Raising a lower bound with T1 and T2 operators, a few at a time: two C–N σ bonds of diaminocarbene with its N1–C and C–N3 bonds stretched to 2.60 Å

Diaminocarbene (CH₄N₂, SMILES N[C]N, with its heavy atoms numbered from the left), with its N1–C and C–N3 bonds stretched from 1.33 to 2.60 Å. We keep 4 electrons in 4 localized RHF/cc-pVDZ orbitals, and freeze the other 20. Filled in the mean field: 1 = σ(N1–C), 2 = σ(C–N3). Empty: 3 = σ*(N1–C), 4 = σ*(C–N3).

Let a_p and b_p remove an up and a down electron from orbital p, and E_pq = a_p†a_q + b_p†b_q. Then H = Σ h_pq E_pq + ½ Σ (pq|rs) (E_pq E_rs − δ_qr E_ps) is defined by these rounded integrals, with h_pq = h_qp and (pq|rs) = (qp|rs) = (rs|pq). Any others are set to zero. That can drop small repulsion integrals, apart from their mean field, which we add to h. With that and the rounding, this H is only a model of the active space. Energies are in millihartree.
h11 = −1260, h22 = −1260, h33 = −1198, h44 = −1198, h12 = −6, h13 = 92, h14 = −3, h23 = 3, h24 = −92, h34 = 7
(11|11) = 431, (11|22) = 222, (11|33) = 432, (11|44) = 266, (22|22) = 431, (22|33) = 266, (22|44) = 432, (33|33) = 481, (33|44) = 332, (44|44) = 481
(12|12) = 5, (13|13) = 181, (14|14) = 8, (23|23) = 8, (24|24) = 181, (34|34) = 14
(11|12) = 2, (11|13) = 56, (11|14) = −4, (11|23) = −7, (11|24) = 77, (22|12) = 2, (22|13) = −77, (22|14) = 7, (22|23) = 4, (22|24) = −56, (33|12) = 4, (33|13) = −7, (33|14) = −3, (33|23) = −6, (33|24) = 109, (33|34) = 5, (44|12) = 4, (44|13) = −109, (44|14) = 6, (44|23) = 3, (44|24) = 7, (44|34) = 5
(12|13) = −8, (12|14) = 5, (12|23) = −5, (12|24) = 8, (12|34) = −7, (13|14) = −6, (13|24) = −51, (13|34) = −7, (14|23) = −7, (14|34) = −9, (23|24) = −6, (23|34) = 9, (24|34) = 7

E₀ is the lowest energy of this finite-basis H for 4 electrons with total spin 0. ⟨H⟩ is linear in the moments γ_pq = ⟨E_pq⟩ and Γ(pq|rs) = ⟨E_pq E_rs⟩ − δ_qr γ_ps, the spin-free one- and two-electron reduced density matrices (RDMs). As H is real, we can take the state to be real, with γ_pq = γ_qp and Γ(pq|rs) = Γ(rs|pq) = Γ(qp|sr). Minimizing ⟨H⟩ over all values of the moments that meet a chosen set of necessary conditions is a semidefinite program, and gives a lower bound (the variational 2-RDM method, or bootstrap).

Our operators are the excitations E_pq, the triplet excitations M_pq = √6 b_p†a_q, the singlet pairs S_pq = b_q a_p + b_p a_q, the triplet pairs T_pq = √6 a_q a_p, the hole pairs S† and T†, and c_p = √2 a_p and c†. The square roots only clear fractions. Averaging a state over all directions of its spin leaves γ and Γ unchanged, so we always do so, for trial states too. Then γ and Γ determine the averages of our operators' products, through ⟨a_p†a_q⟩ = γ_pq/2, ⟨a_p†b_r†b_s a_q⟩ = [2Γ(pq|rs) + Γ(ps|rq)]/6 and ⟨a_p†a_r†a_s a_q⟩ = [Γ(pq|rs) − Γ(ps|rq)]/6, and the same with a and b exchanged.

The N-representability conditions that we impose are:
- Sum rules, two for the number of electrons and one for the total spin: Σ γ_pp = 4, Σ_r Γ(pq|rr) = 3γ_pq and Σ_r Γ(pr|rq) = 0.
- The square O†O has ⟨O†O⟩ ≥ 0 for every real combination O of the operators in a chosen basis, so that their moment matrix ⟨A†B⟩ is positive semidefinite. It has a block for each type of operator, and the constant 1 counts as type E. Complete blocks give the P (S, T), Q (S†, T†) and G (E, M) conditions.

For a cubic operator O, the three-body terms cancel in the anticommutator {O†, O} = O†O + OO†, which we take as its square. So ⟨{O†, O}⟩ ≥ 0 is one more condition on the same moments (Erdahl). Cubic operators in the basis get blocks of their own, with entries ⟨{A†, B}⟩. The blocks Ec and Ma hold the products E_pq c_r (spin 1/2) and M_pq a_r (spin 3/2), and if complete they give the T2 condition. Sc and Ta hold S_pq c_r (spin 1/2) and T_pq a_r (spin 3/2), and give T1. Not all are independent, as S_pq c_r + S_qr c_p + S_rp c_q = 0.

This H is small enough to diagonalize, so we do that first. To make a trial state, we take the main kets of the exact lowest state, and optimize and round their amplitudes. This trial state, which we don't normalize, gives an upper bound. In its kets, pq creates the singlet pair a_p†b_q† + a_q†b_p†, and pp creates a_p†b_p†.
ψ = 200|11 22⟩ − 86|11 44⟩ − 86|22 33⟩ + 35|33 44⟩ − 20|12 34⟩ + 10|11 24⟩ − 10|13 22⟩ − 6|13 24⟩ + 5|11 34⟩ + 5|22 34⟩ + 3|14 33⟩ − 3|23 44⟩ + 2|13 44⟩ − 2|24 33⟩
Its energy is U ≈ −3462.361, and its correlation energy, counted from its first ket, is 162. The orbitals hold 1.67, 1.67, 0.33 and 0.33 electrons. By the gap we mean U minus the lower bound, and by a gain or loss a rise or fall of the lower bound. We also use E₀ to judge our progress and decide when to stop.

We start with every linear and quadratic operator in the basis. The bound is then −3467.38.

At each step we look for single operators or small groups that would rule out the current minimizer, and shortlist them, mainly by cheap estimates that use ψ. We try each candidate by solving again, and keep the one that raises the bound most per operator. Those that we show or work through are picked afterwards: the winner, and a sample that favours large gains and violations. Choices are made before rounding, and ties or very near ties are broken arbitrarily. Gains, losses and computed bounds follow from the rounded gaps, so a very small gain or loss shows as zero. Moments, matrix entries, weights and other diagnostics are each rounded from unrounded values, so they can disagree in the last digits, or show as zero when small. Numbers are computed in floating point unless they are called proved. Proved bounds are rounded outwards, and the windows between them come from the printed numbers, as do percentages. By the minimizer we mean the optimal moments, taken near their analytic centre if they aren't unique.

The dual solution is a certificate: it writes ⟨H⟩ as the bound plus nonnegative terms, such as weighted squares. A term's slack is its value in ψ, so the slacks add up to the gap and show where the bound, or ψ, falls short. In a tight certificate, an operator's square can therefore have a large weight only if the operator nearly annihilates ψ. A certificate's split into squares isn't unique, so squares that we quote in different places can come from different splits. If a square averages to −v at the minimizer, forcing it up to zero should raise the bound by about kv²/2, where k is its stiffness. A new operator often gains more than that, since it allows other squares too. One extra solve gives the stiffness of every square: 1/k = gᵀ(∇²Φ)⁻¹g, where g is the gradient of that average with respect to the independent moments, and Φ = −μ Σ log det is the interior-point solver's barrier, summed over the blocks and scalar inequalities, at the central path's point with μ = gap/200.

Step 1. The gap is 5.02. We try 22 candidates, and show 7.
Slack in each block or other part of the certificate, leaving out any that rounds to zero: E 2.5, M 1.2, S 1.2, S† 0.1.
Terms with most slack, taking at most one from each block: the square of E13 − E24 + 0.48 E31 − 0.57 + … with weight 87 has 1.8; the square of S34 − 0.25 S12 − 0.14 S14 + 0.14 S23 + … with weight 28 has 1.2.
add | lowest eigenvector of the enlarged matrix | eigenvalue −v | eigenvector's square in ψ | k | kv²/2 | gain
E12c4, E34c4 | 0.9 E12c4 − 0.4 E34c4 | −0.068 | 0.0078 | 740 | 1.7 | 1.14
E21c3, E43c3 | 0.9 E21c3 − 0.4 E43c3 | −0.068 | 0.0078 | 740 | 1.7 | 1.14
M11a3, M21a4 | M11a3 + 0.3 M21a4 | −0.082 | 0.0071 | 420 | 1.4 | 1.02
M12a3, M22a4 | M22a4 + 0.3 M12a3 | −0.082 | 0.0071 | 420 | 1.4 | 1.02
S11c4, S12c3 | S12c3 − 0.3 S11c4 | −0.082 | 0.011 | 490 | 1.6 | 1.19
S33c2, S34c1 | S34c1 − 0.3 S33c2 | −0.088 | 0.016 | 280 | 1.1 | 1.06
S34c2, S44c1 | S34c2 − 0.3 S44c1 | −0.088 | 0.016 | 280 | 1.1 | 1.06
We keep S11c4 and S12c3. To see why S12c3 and S11c4 go together, note that S12c3|12 34⟩ = S11c4|11 44⟩ and S12c3|13 24⟩ = −0.5 S11c4|11 44⟩. In ψ, |12 34⟩, |13 24⟩ and |11 44⟩ have amplitudes −20, −6 and −86, so they cancel in S12c3 − 0.2 S11c4. Its square averages to 0.0019 in ψ, against 0.084 for S12c3 alone. The new certificate has S11c4 in the square of S12c3 − 0.2 S11c4, with weight 21.

Step 2. The gap is 3.83. We try 28 candidates, and show 6.
Gains from some candidates: M11a2, M12a3 and M31a2 → 0.23; S11c2 → 0.04; S13c4, S14c3 and S33c4 → 0.38; S22c4 → 0.02; S23c4 → 0.01; S34c2 → 0.01.
A larger group can help where its members can't. So when progress is slow, we may also add many of a block's operators at once, and repeatedly drop those that the certificate needs least. Of the groups along the way that are small enough for one step (never over 14) and keep over 15% of the gain that the pruning starts with, we take the one that gains most per operator. Blocks that are hardly violated or lack fewer than four operators are left out. A dash means that the operators added gain too little to be worth pruning, or that pruning left no such group.
block | lowest eigenvalue if complete | missing operators | gain from all | group left by pruning | its gain | per operator
Ec | −0.064 | 64 | 3.03 | – | – | –
Ma | −0.056 | 24 | 1.94 | M11a4, M12a3, M13a4, M21a2, M21a3, M22a3, M23a4, M31a4, M33a4, M41a2, M41a3, M41a4, M42a3, M43a4 | 1.60 | 0.11
Sc | −0.057 | 22 | 1.94 | S11c2, S11c3, S13c2, S13c4, S22c1, S24c1, S24c3, S33c1, S33c2, S33c4, S44c1, S44c3 | 1.63 | 0.14
We keep S11c2, S11c3, S13c2, S13c4, S22c1, S24c1, S24c3, S33c1, S33c2, S33c4, S44c1 and S44c3.

Step 3. The gap is 2.200. We try 22 candidates, and show 9.
Slack by part: E 0.55, M 0.02, S 0.31, S† 0.80, Sc 0.52.
Terms with most slack: the square of S12† − 0.19 S34† − 0.15 S11† − 0.15 S24† + … with weight 23 has 0.7; the square of E24 − 0.85 E13 − 0.6 E22 + 1.32 + … with weight 53 has 0.5.
(a) The minimizer has γ14 = −0.012 (−0.001 in ψ; coefficient −6 in ⟨H⟩, counting every term with this moment) and Γ(14|41) = −0.293 (−0.258 in ψ; coefficient 8 in ⟨H⟩). For A = S11c3, B = S14c3, C = S33c1 and D = S33c2,
⟨{A†, A}⟩ = 8 − 8γ11 − 4γ33 + 4Γ(11|11) + 4Γ(11|33) = 0.012
⟨{A†, B}⟩ = −4γ14 + 4Γ(11|14) + 2Γ(14|33) = 0.0233, ⟨{B†, B}⟩ = 4 − 2γ11 − 2γ33 − 2γ44 + Γ(11|33) + 2Γ(11|44) + 2Γ(14|41) + Γ(33|44) = 0.041
⟨{A†, C}⟩ = 4γ13 − 4Γ(11|13) − 4Γ(13|33) = 0.005, ⟨{B†, C}⟩ = 2γ34 − 2Γ(11|34) − 2Γ(13|41) − 2Γ(33|34) = −0.004, ⟨{C†, C}⟩ = 8 − 4γ11 − 8γ33 + 4Γ(11|33) + 4Γ(33|33) = 0.006
⟨{A†, D}⟩ = −4Γ(12|13) = −0.055, ⟨{B†, D}⟩ = −2Γ(12|43) − 2Γ(13|42) = −0.267, ⟨{C†, D}⟩ = −4γ12 + 4Γ(12|33) = −0.02, ⟨{D†, D}⟩ = 8 − 4γ22 − 8γ33 + 4Γ(22|33) + 4Γ(33|33) = 2.32
So O = A − B − 0.7C − 0.1D has ⟨{O†, O}⟩ = −0.025, against 0.0084 in ψ.
Adding S14c3 would give the enlarged matrix the lowest eigenvalue −0.015, whose eigenvector's square has stiffness 400, which suggests a gain of 0.045. It gains 0.135.
(b) The minimizer has γ14 = −0.012 (−0.001 in ψ; coefficient −6 in ⟨H⟩) and Γ(14|41) = −0.293 (−0.258 in ψ; coefficient 8 in ⟨H⟩). For A = S11c3, B = S13c4 and C = S34c1,
⟨{A†, A}⟩ = 8 − 8γ11 − 4γ33 + 4Γ(11|11) + 4Γ(11|33) = 0.0125
⟨{A†, B}⟩ = 2γ14 − 2Γ(11|14) + 2Γ(13|34) = −0.0065, ⟨{B†, B}⟩ = 4 − 2γ11 − 2γ33 − 2γ44 + 2Γ(11|33) + Γ(11|44) + 2Γ(13|31) + Γ(33|44) = 0.0273
⟨{A†, C}⟩ = 2γ14 − 2Γ(11|14) − 2Γ(13|34) − 2Γ(14|33) = −0.0168, ⟨{B†, C}⟩ = −2 + γ11 + γ33 + γ44 − Γ(11|33) − Γ(13|31) + Γ(14|41) − Γ(33|44) − Γ(34|43) = −0.0317, ⟨{C†, C}⟩ = 4 − 2γ11 − 2γ33 − 2γ44 + Γ(11|33) + Γ(11|44) + 2Γ(33|44) + 2Γ(34|43) = 0.077
So O = A + 0.8B + 0.5C has ⟨{O†, O}⟩ = −0.0033, against 0.010 in ψ.
Adding S34c1 would give eigenvalue −0.014 and stiffness 480, so we expect 0.047. It gains 0.135.
Gains from other candidates: M31a3, M42a3 and M43a4 → 0.023; M41a4 and M43a4 → 0.007; S12c4 → 0.074; S14c2, S22c3 and S34c2 → 0.165; S23c4 → 0.056; S34c2 → 0.056; S44c2 → 0.050.
We keep S14c3, which takes three electrons from σ(N1–C), σ*(N1–C) and σ*(C–N3). Note that S14c3|12 34⟩ = −0.5 S33c2|22 33⟩ and S14c3|13 24⟩ = −0.5 S33c2|22 33⟩. In ψ, |12 34⟩, |13 24⟩ and |22 33⟩ have amplitudes −20, −6 and −86, so they cancel in S14c3 + 0.15 S33c2. Its square averages to 0.0091 in ψ, against 0.053 for S14c3 alone. The new certificate has S14c3 in the square of S14c3 + 0.96 S12c3 − 0.87 S24c1 + 0.33 S13c2 + …, with weight 14, and its cross terms with S14c3 supply 45 of the coefficient 154 of Γ(11|24) in ⟨H⟩.

Step 4. The gap is 2.065. We try 22 candidates, and show 9.
The minimizer has Γ(11|44) = 0.61 (0.54 in ψ). For A = M41a3, B = M42a4 and C = M31a4,
⟨{A†, A}⟩ = 3γ44 + Γ(11|33) − 2Γ(11|44) − Γ(13|31) − Γ(14|41) − 2Γ(33|44) − Γ(34|43) = 0.000
⟨{A†, B}⟩ = Γ(12|34) − Γ(14|32) = 0.023, ⟨{B†, B}⟩ = 3γ44 − Γ(22|44) − 2Γ(24|42) − 3Γ(44|44) = 0.073
⟨{A†, C}⟩ = −3Γ(34|34) = −0.02, ⟨{B†, C}⟩ = −2Γ(12|43) − Γ(13|42) = −0.33, ⟨{C†, C}⟩ = 3γ33 − 2Γ(11|33) + Γ(11|44) − Γ(13|31) − Γ(14|41) − 2Γ(33|44) − Γ(34|43) = 1.75
So O = A − 0.8B − 0.1C has ⟨{O†, O}⟩ = −0.021, against 0.015 in ψ.
Adding M31a4, M41a3 and M42a4 would give eigenvalue −0.016 and stiffness 100, so we expect 0.013. They gain 0.011, and separately they gain 0.000, 0.000 and 0.000.
Other candidates:
add | eigenvector | −v | in ψ | k | kv²/2 | gain
M11a3, M12a4, M21a4 | 0.7 M12a4 − 0.7 M11a3 − 0.1 M21a4 | −0.015 | 0.0059 | 94 | 0.011 | 0.006
M32a3, M41a3 | M41a3 + 0.2 M32a3 | −0.0027 | 0.0033 | 1600 | 0.006 | 0.008
M41a3, M42a4 | M41a3 − 0.3 M42a4 | −0.0070 | 0.0074 | 300 | 0.007 | 0.011
S12c4, S22c3, S23c4 | 0.6 S12c4 + 0.6 S23c4 − 0.3 S24c3 − 0.3 S24c1 + … | −0.037 | 0.0011 | 57 | 0.039 | 0.101
S22c3 | 0.7 S24c3 − 0.6 S13c4 + 0.3 S24c1 + 0.07 S22c3 + … | −0.0024 | 0.0018 | 13000 | 0.037 | 0.064
S23c4 | 0.7 S23c4 + 0.5 S33c1 − 0.5 S24c1 + 0.1 S44c1 + … | −0.025 | 0.0014 | 110 | 0.034 | 0.042
S34c2 | 0.7 S34c2 − 0.5 S33c1 + 0.5 S24c1 − 0.1 S44c1 + … | −0.026 | 0.0013 | 110 | 0.037 | 0.042
S44c2 | 0.7 S44c2 + 0.6 S14c3 − 0.2 S13c2 + 0.1 S12c3 + … | −0.021 | 0.0030 | 110 | 0.024 | 0.034
We keep S22c3, which takes three electrons from σ(C–N3) and σ*(N1–C).

Step 5. The gap is 2.001. We try 29 candidates, and show 5.
Gains from some candidates: M11a3 and M12a4 → 0.001; M31a4, M41a3 and M42a4 → 0.009; S12c4 → 0.026; S23c4 → 0.027; S44c2 → 0.024.
We again try pruning whole blocks.
block | lowest eigenvalue if complete | missing operators | gain from all | group left by pruning | its gain | per operator
Ec | −0.045 | 64 | 1.266 | E13c4, E14c1, E14c3, E22c2, E22c4, E24c2, E24c4, E31c2, E32c3, E34c1, E34c3, E44c2, E44c4 | 0.643 | 0.049
Ma | −0.037 | 24 | 0.111 | M21a3, M33a4, M41a2, M41a3 | 0.025 | 0.0063
Sc | −0.040 | 8 | 0.111 | S22c4, S44c2 | 0.077 | 0.039
We keep E13c4, E14c1, E14c3, E22c2, E22c4, E24c2, E24c4, E31c2, E32c3, E34c1, E34c3, E44c2 and E44c4.

Step 6. The gap is 1.358. We try 51 candidates, and show 6.
Terms with most slack: the square of E24c2 + 0.87 E44c2 − 0.74 E24c4 + 0.64 E22c4 + … with weight 24 has 0.42; the square of E13 − 0.98 E24 + 0.46 E31 − 0.87 + … with weight 42 has 0.42.
The minimizer has Γ(14|32) = −0.024 (−0.001 in ψ; coefficient −14 in ⟨H⟩) and Γ(11|22) = 2.75 (2.80 in ψ). For A = S11c3, B = S14c2 and C = S22c3,
⟨{A†, A}⟩ = 8 − 8γ11 − 4γ33 + 4Γ(11|11) + 4Γ(11|33) = 0.013
⟨{A†, B}⟩ = 2Γ(14|32) = −0.048, ⟨{B†, B}⟩ = 4 − 2γ11 − 2γ22 − 2γ44 + Γ(11|22) + 2Γ(11|44) + 2Γ(14|41) + Γ(22|44) = 0.058
⟨{A†, C}⟩ = 4Γ(12|12) = 0.02, ⟨{B†, C}⟩ = −2Γ(12|43) − 2Γ(13|42) = −0.32, ⟨{C†, C}⟩ = 8 − 8γ22 − 4γ33 + 4Γ(22|22) + 4Γ(22|33) = 2.21
So O = A + B + 0.1C has ⟨{O†, O}⟩ = −0.063, against 0.019 in ψ.
Adding S14c2 would give eigenvalue −0.040 and stiffness 43, so we expect 0.034. It gains 0.029.
Other candidates:
add | eigenvector | −v | in ψ | k | kv²/2 | gain
E12c4 | 0.5 E44c2 + 0.5 E24c2 − 0.4 E24c4 − 0.09 E12c4 + … | −0.00085 | 0.0062 | 48000 | 0.017 | 0.036
E13c2 | 0.6 E44c2 − 0.5 E24c4 + 0.3 E24c2 − 0.09 E13c2 + … | −0.0018 | 0.0084 | 10000 | 0.016 | 0.053
E24c3 | 0.5 E24c2 + 0.5 E44c2 − 0.4 E24c4 + 0.014 E24c3 + … | −0.00053 | 0.0051 | 370000 | 0.052 | 0.040
E43c2 | 0.5 E24c2 + 0.5 E44c2 − 0.4 E24c4 + 0.03 E43c2 + … | −0.0014 | 0.0045 | 140000 | 0.14 | 0.106
S44c2 | 0.7 S44c2 + 0.7 S14c3 − 0.2 S13c2 + 0.1 S12c3 + … | −0.041 | 0.0018 | 46 | 0.039 | 0.036
We keep E43c2, which takes two electrons from σ(C–N3) and σ*(N1–C) and puts one into σ*(C–N3).

Step 7. The gap is 1.252. We try 52 candidates, and show 5.
Slack by part: E 0.41, M 0.14, S 0.04, S† 0.03, T 0.01, T† 0.01, Ec 0.36, Sc 0.25.
Gains from some candidates: E13c2 → 0.049; M31a4, M41a3 and M42a4 → 0.018; S14c2 → 0.030; S22c4 → 0.042; S44c2 → 0.042.
We again try pruning whole blocks.
block | lowest eigenvalue if complete | missing operators | gain from all | group left by pruning | its gain | per operator
Ec | −0.073 | 50 | 0.517 | E11c1, E11c2, E11c3, E13c1, E13c2, E13c3, E23c4, E24c1, E24c3, E33c1, E33c2, E33c3, E41c4, E42c1 | 0.258 | 0.018
Ma | −0.053 | 24 | 0.142 | M12a4, M13a4, M21a2, M21a3, M21a4, M22a3, M23a4, M31a2, M41a2, M41a3, M41a4, M42a3, M43a4 | 0.099 | 0.0076
Sc | −0.061 | 8 | 0.142 | S22c4, S44c2 | 0.098 | 0.049
We keep S22c4 and S44c2.

Step 8. The gap is 1.154. We try 51 candidates, and show 6.
The minimizer has Γ(11|22) = 2.76 (2.80 in ψ) and Γ(14|41) = −0.270 (−0.258 in ψ; coefficient 8 in ⟨H⟩). For A = S14c2, B = S24c3, C = S22c3 and D = S44c3,
⟨{A†, A}⟩ = 4 − 2γ11 − 2γ22 − 2γ44 + Γ(11|22) + 2Γ(11|44) + 2Γ(14|41) + Γ(22|44) = 0.0598
⟨{A†, B}⟩ = γ13 + Γ(12|23) − Γ(13|44) − Γ(14|43) = −0.0302, ⟨{B†, B}⟩ = 4 − 2γ22 − 2γ33 − 2γ44 + Γ(22|33) + 2Γ(22|44) + 2Γ(24|42) + Γ(33|44) = 0.0276
⟨{A†, C}⟩ = −2Γ(12|43) − 2Γ(13|42) = −0.323, ⟨{B†, C}⟩ = −4γ24 + 4Γ(22|24) + 2Γ(24|33) = 0.102, ⟨{C†, C}⟩ = 8 − 8γ22 − 4γ33 + 4Γ(22|22) + 4Γ(22|33) = 2.16
⟨{A†, D}⟩ = 2Γ(14|23) = 0.418, ⟨{B†, D}⟩ = −4γ24 + 2Γ(24|33) + 4Γ(24|44) = −0.290, ⟨{C†, D}⟩ = 4Γ(24|24) = −2.78, ⟨{D†, D}⟩ = 8 − 4γ33 − 8γ44 + 4Γ(33|44) + 4Γ(44|44) = 5.58
So O = A + B + 0.2C + 0.08D has ⟨{O†, O}⟩ = −0.0078, against 0.0068 in ψ.
Adding S14c2 would give eigenvalue −0.0090 and stiffness 310, so we expect 0.013. It gains 0.031.
Other candidates:
add | eigenvector | −v | in ψ | k | kv²/2 | gain
E13c2 | 0.6 E44c2 − 0.5 E24c4 + 0.4 E24c2 − 0.08 E13c2 + … | −0.0013 | 0.0053 | 16000 | 0.014 | 0.041
E31c4 | 0.5 E24c2 + 0.5 E44c2 − 0.4 E24c4 + 0.022 E31c4 + … | −0.00013 | 0.0037 | 900000 | 0.008 | 0.011
E43c4 | 0.5 E24c2 + 0.5 E44c2 − 0.4 E24c4 − 0.03 E43c4 + … | −0.00028 | 0.0030 | 640000 | 0.025 | 0.026
S14c2, S34c2 | 0.6 S14c2 − 0.6 S34c2 + 0.3 S24c3 − 0.3 S24c1 + … | −0.016 | 0.0019 | 110 | 0.014 | 0.044
S34c2 | 0.7 S34c2 + 0.7 S24c1 − 0.2 S44c1 − 0.2 S13c2 + … | −0.0090 | 0.0015 | 270 | 0.011 | 0.024
We keep E13c2, which takes two electrons from σ(C–N3) and σ*(N1–C) and puts one into σ(N1–C).

Step 9. The gap is 1.113. We try 50 candidates, and show 6.
The minimizer has Γ(11|22) = 2.77 (2.80 in ψ) and Γ(23|32) = −0.272 (−0.258 in ψ; coefficient 8 in ⟨H⟩). For A = S24c1, B = S23c4, C = S44c1 and D = S22c1,
⟨{A†, A}⟩ = 4 − 2γ11 − 2γ22 − 2γ44 + Γ(11|22) + Γ(11|44) + 2Γ(22|44) + 2Γ(24|42) = 0.0268
⟨{A†, B}⟩ = γ13 − Γ(12|23) − Γ(13|22) + Γ(14|43) = 0.0323, ⟨{B†, B}⟩ = 4 − 2γ22 − 2γ33 − 2γ44 + 2Γ(22|33) + Γ(22|44) + 2Γ(23|32) + Γ(33|44) = 0.0623
⟨{A†, C}⟩ = −4γ24 + 2Γ(11|24) + 4Γ(24|44) = −0.101, ⟨{B†, C}⟩ = −2Γ(12|43) − 2Γ(13|42) = −0.324, ⟨{C†, C}⟩ = 8 − 4γ11 − 8γ44 + 4Γ(11|44) + 4Γ(44|44) = 2.16
⟨{A†, D}⟩ = −4γ24 + 2Γ(11|24) + 4Γ(22|24) = 0.296, ⟨{B†, D}⟩ = 2Γ(14|23) = 0.418, ⟨{C†, D}⟩ = 4Γ(24|24) = −2.78, ⟨{D†, D}⟩ = 8 − 4γ11 − 8γ22 + 4Γ(11|22) + 4Γ(22|22) = 5.58
So O = A − 0.9B − 0.2C − 0.1D has ⟨{O†, O}⟩ = −0.010, against 0.0094 in ψ.
Adding S23c4 would give eigenvalue −0.011 and stiffness 280, so we expect 0.017. It gains 0.032.
Other candidates:
add | eigenvector | −v | in ψ | k | kv²/2 | gain
E11c3, E33c3, E42c4 | 0.5 E24c2 − 0.4 E24c4 + 0.4 E44c2 + 0.3 E22c4 + … | −0.00072 | 0.0044 | 410000 | 0.11 | 0.056
E14c2 | 0.5 E44c2 − 0.5 E24c4 + 0.4 E24c2 + 0.2 E14c2 + … | −0.0017 | 0.0044 | 6200 | 0.009 | 0.031
E42c4 | 0.5 E24c2 − 0.4 E24c4 + 0.4 E44c2 − 0.2 E42c4 + … | −0.00047 | 0.0045 | 470000 | 0.052 | 0.035
S12c4 | 0.7 S12c4 − 0.6 S24c3 − 0.2 S44c2 − 0.2 S22c3 + … | −0.011 | 0.0021 | 290 | 0.018 | 0.036
S14c2 | 0.7 S14c2 + 0.7 S24c3 + 0.2 S44c2 + 0.2 S22c4 + … | −0.011 | 0.0021 | 300 | 0.018 | 0.036
We keep S12c4, which takes three electrons from σ(N1–C), σ(C–N3) and σ*(C–N3). Note that S12c4|12 34⟩ = S22c3|22 33⟩ and S12c4|13 24⟩ = −0.5 S22c3|22 33⟩. In ψ, |12 34⟩, |13 24⟩ and |22 33⟩ have amplitudes −20, −6 and −86, so they cancel in S12c4 − 0.2 S22c3. Its square averages to 0.0019 in ψ, against 0.084 for S12c4 alone. The new certificate has S12c4 in the square of S24c1 − 0.88 S12c3 − 0.78 S44c2 + 0.77 S12c4 + …, with weight 5.9.

Step 10. The gap is 1.077. We try 49 candidates, and show 9.
add | eigenvector | −v | in ψ | k | kv²/2 | gain
E12c2, E34c2 | 0.6 E34c2 + 0.5 E44c2 − 0.4 E24c4 − 0.2 E12c2 + … | −0.0049 | 0.0032 | 1100 | 0.013 | 0.022
E12c2, E34c2, E42c4 | 0.6 E34c2 − 0.4 E24c4 + 0.4 E44c2 − 0.2 E22c2 + … | −0.0056 | 0.0037 | 1100 | 0.017 | 0.048
E13c1 | 0.5 E24c2 + 0.5 E44c2 − 0.4 E24c4 − 0.008 E13c1 + … | −0.00010 | 0.0037 | 890000 | 0.004 | 0.008
E14c2, E34c4 | 0.5 E44c2 + 0.5 E14c2 − 0.5 E24c4 − 0.3 E22c2 + … | −0.0036 | 0.0040 | 920 | 0.006 | 0.024
E31c4 | 0.5 E24c2 + 0.5 E44c2 − 0.4 E24c4 + 0.03 E31c4 + … | −0.00019 | 0.0042 | 720000 | 0.013 | 0.014
E41c2 | 0.5 E24c2 + 0.5 E44c2 − 0.4 E24c4 + 0.008 E41c2 + … | −0.00018 | 0.0038 | 520000 | 0.008 | 0.012
E43c4 | 0.5 E24c2 + 0.5 E44c2 − 0.4 E24c4 − 0.03 E43c4 + … | −0.00031 | 0.0035 | 560000 | 0.027 | 0.025
E44c3 | 0.5 E24c2 + 0.5 E44c2 − 0.4 E24c4 + 0.017 E44c3 + … | −0.00038 | 0.0035 | 520000 | 0.038 | 0.031
S34c2 | 0.7 S34c2 + 0.4 S13c4 − 0.3 S12c3 − 0.3 S14c3 + … | −0.0017 | 0.0012 | 3400 | 0.005 | 0.012
We keep E44c3, which takes two electrons from σ*(N1–C) and σ*(C–N3) and puts one into σ*(C–N3).

Step 11. The gap is 1.046. We try 40 candidates, and show 6.
add | eigenvector | −v | in ψ | k | kv²/2 | gain
E12c2, E34c2 | 0.6 E34c2 + 0.5 E44c2 − 0.4 E24c4 − 0.2 E12c2 + … | −0.0054 | 0.0031 | 1100 | 0.016 | 0.024
E31c4 | 0.5 E24c2 + 0.5 E44c2 − 0.4 E24c4 + 0.03 E31c4 + … | −0.00020 | 0.0039 | 810000 | 0.016 | 0.016
E32c4 | 0.5 E44c2 + 0.5 E24c2 − 0.4 E24c4 − 0.07 E32c4 + … | −0.00030 | 0.0037 | 200000 | 0.009 | 0.016
E34c2 | 0.5 E44c2 + 0.5 E24c2 − 0.4 E24c4 + 0.08 E34c2 + … | −0.00066 | 0.0041 | 37000 | 0.008 | 0.020
E42c4 | 0.5 E24c2 − 0.4 E24c4 + 0.4 E44c2 − 0.2 E42c4 + … | −0.00030 | 0.0041 | 680000 | 0.031 | 0.024
S34c2 | 0.7 S34c2 + 0.3 S13c4 − 0.3 S12c3 − 0.3 S14c3 + … | −0.0020 | 0.0012 | 3400 | 0.007 | 0.016
We keep E42c4, which takes two electrons from σ(C–N3) and σ*(C–N3) and puts one into σ*(C–N3).

Step 12. The gap is 1.022. We try 43 candidates, and show 9.
add | eigenvector | −v | in ψ | k | kv²/2 | gain
E12c2, E32c4, E34c2 | 0.6 E34c2 − 0.4 E24c4 + 0.4 E44c2 − 0.3 E12c2 + … | −0.0066 | 0.0033 | 850 | 0.019 | 0.026
E12c2, E34c2 | 0.6 E34c2 − 0.4 E24c4 + 0.4 E44c2 − 0.2 E12c2 + … | −0.0060 | 0.0035 | 960 | 0.017 | 0.025
E14c2 | 0.5 E24c4 − 0.5 E44c2 − 0.4 E24c2 − 0.1 E14c2 + … | −0.0012 | 0.0044 | 8300 | 0.006 | 0.022
E14c2, E34c4 | 0.5 E14c2 − 0.5 E24c4 + 0.5 E44c2 − 0.3 E22c2 + … | −0.0041 | 0.0041 | 780 | 0.007 | 0.022
E32c4 | 0.5 E24c2 − 0.4 E24c4 + 0.4 E44c2 − 0.07 E32c4 + … | −0.00031 | 0.0041 | 190000 | 0.009 | 0.017
E34c2 | 0.5 E24c2 − 0.5 E24c4 + 0.5 E44c2 + 0.09 E34c2 + … | −0.00073 | 0.0047 | 30000 | 0.008 | 0.021
E41c2 | 0.5 E24c2 − 0.4 E24c4 + 0.4 E44c2 + 0.007 E41c2 + … | −0.00013 | 0.0038 | 580000 | 0.005 | 0.009
S23c4 | 0.5 S23c4 + 0.5 S24c3 + 0.4 S12c3 + 0.3 S14c3 + … | −0.0013 | 0.00062 | 7100 | 0.006 | 0.016
S34c2 | 0.7 S34c2 + 0.3 S13c4 − 0.3 S12c3 − 0.3 S14c3 + … | −0.0020 | 0.0011 | 3300 | 0.007 | 0.016
We keep E14c2, which takes two electrons from σ(C–N3) and σ*(C–N3) and puts one into σ(N1–C).

Step 13. The gap is 1.000. We try 51 candidates, and show 7.
Terms with most slack: the square of E13 − 0.78 E24 + 0.45 E31 − 0.37 E42 + … with weight 47 has 0.35; the square of E24c2 − 0.81 E24c4 + 0.81 E44c2 + 0.65 E22c4 + … with weight 24 has 0.30.
add | eigenvector | −v | in ψ | k | kv²/2 | gain
E12c2, E32c4, E34c2 | 0.5 E34c2 − 0.4 E24c4 + 0.4 E44c2 − 0.3 E12c2 + … | −0.0047 | 0.0032 | 890 | 0.010 | 0.019
E12c2, E34c2 | 0.6 E34c2 − 0.4 E24c4 + 0.4 E44c2 − 0.2 E22c2 + … | −0.0042 | 0.0034 | 1000 | 0.009 | 0.015
E21c4, E34c2, E41c2 | 0.5 E24c2 − 0.5 E24c4 + 0.4 E44c2 + 0.3 E22c4 + … | −0.00068 | 0.0044 | 42000 | 0.010 | 0.028
E32c4 | 0.5 E24c2 − 0.4 E24c4 + 0.4 E44c2 − 0.06 E32c4 + … | −0.00022 | 0.0037 | 240000 | 0.006 | 0.012
E42c1 | 0.5 E24c2 − 0.4 E24c4 + 0.4 E44c2 − 0.007 E42c1 + … | −0.00015 | 0.0037 | 660000 | 0.007 | 0.011
S23c4 | 0.6 S23c4 + 0.4 S12c3 + 0.4 S24c3 + 0.3 S14c3 + … | −0.0015 | 0.00074 | 4800 | 0.005 | 0.018
S34c2 | 0.7 S34c2 + 0.4 S13c4 − 0.3 S12c3 − 0.3 S14c3 + … | −0.0021 | 0.0011 | 2900 | 0.006 | 0.018
We keep S23c4, which takes three electrons from σ(C–N3), σ*(N1–C) and σ*(C–N3). Note that S23c4|12 34⟩ = −0.5 S44c1|11 44⟩ and S23c4|13 24⟩ = −0.5 S44c1|11 44⟩. In ψ, |12 34⟩, |13 24⟩ and |11 44⟩ have amplitudes −20, −6 and −86, so they cancel in S23c4 + 0.15 S44c1. Its square averages to 0.0091 in ψ, against 0.053 for S23c4 alone. The new certificate has S23c4 in the square of S12c4 − 0.93 S23c4 + 0.81 S24c1 − 0.2 S44c1 + …, with weight 10, and its cross terms with S23c4 supply −7.3 of the coefficient −14 of Γ(12|43) in ⟨H⟩.

At steps 4 and 8 we also tried adding many operators at once and pruning them, but got no better small group. With 38 operators added, the bound is −3463.343 and the gap is 0.982. We stop here, after trying two more steps and undoing them, because they gain little per operator. The first one's best candidate, E42c1, would gain only 0.012. Adding many operators at once and pruning them gives no better small group.

To judge what completing one block would gain, we can add up kv²/2 over the negative eigenvectors that it would have at the last minimizer:
block | lowest eigenvalue | Σ kv²/2 | gain
Ec | −0.0081 | 0.11 | 0.274
Ma | 0 | 0 | 0.000
Sc | 0 | 0 | 0.000
Ta | 0 | 0 | 0.000
Completing every cubic block would leave a gap of 0.708.

Call an orbital full if it holds over 1.5 electrons in ψ, empty if under 0.5, and otherwise half-full. This is what the bound loses when a whole class of operators is taken out of the basis, leaving aside the constant and any linear operators:
block | takes electrons from | puts them into | operators | loss
Ec | empty, full | full | 5 | 0.595
Ec | empty, empty | full | 3 | 0.908
Ec | full, full | full | 1 | 0.908
Ec | full, full | empty | 1 | 0.327
Ec | empty, full | empty | 5 | 0.908
Ec | empty, empty | empty | 3 | 0.140
Sc | full, full, full | – | 2 | 0.075
Sc | empty, full, full | – | 8 | 1.402
Sc | empty, empty, full | – | 8 | 1.685
Sc | empty, empty, empty | – | 2 | 0.266

The sum-of-squares certificate for the conditions that we chose, rounded to rational numbers and verified in exact arithmetic, proves E₀ ≥ −3463.344. These are some of its main squares:
weight | operator | slack
46 | E13 − 0.8 E24 + 0.45 E31 − 0.39 + … | 0.34
44 | S11† + 0.53 S13† + 0.41 S33† − 0.05 S34† + … | 0.01
43 | S13c4 + 0.72 S13c2 − 0.63 S24c3 + 0.38 S24c1 + … | 0.09
26 | E24c2 + 0.8 E44c2 − 0.79 E24c4 + 0.65 E22c4 + … | 0.30
20 | S24c1 − 0.67 S24c3 − 0.65 S22c4 + 0.51 S12c4 + … | 0.05
4.6 | S23c4 − 0.71 S12c4 + 0.64 S12c3 + 0.57 S14c3 + … | 0.01
Note that (E24c2)†|11 22⟩ = −0.5 (E22c4)†|11 22⟩. So this ket of ψ is annihilated by the adjoint of E24c2 + 0.5 E22c4. Its square averages to 0.032 in ψ, against 1.7 for E24c2 alone.

With the trial state, we have proved −3463.344 ≤ E₀ ≤ −3462.361, a window of 0.983, or 0.61% of ψ's correlation energy. Our earlier diagonalization gave E₀ ≈ −3462.480, so the lower bound is off by 0.864 and the upper by 0.119.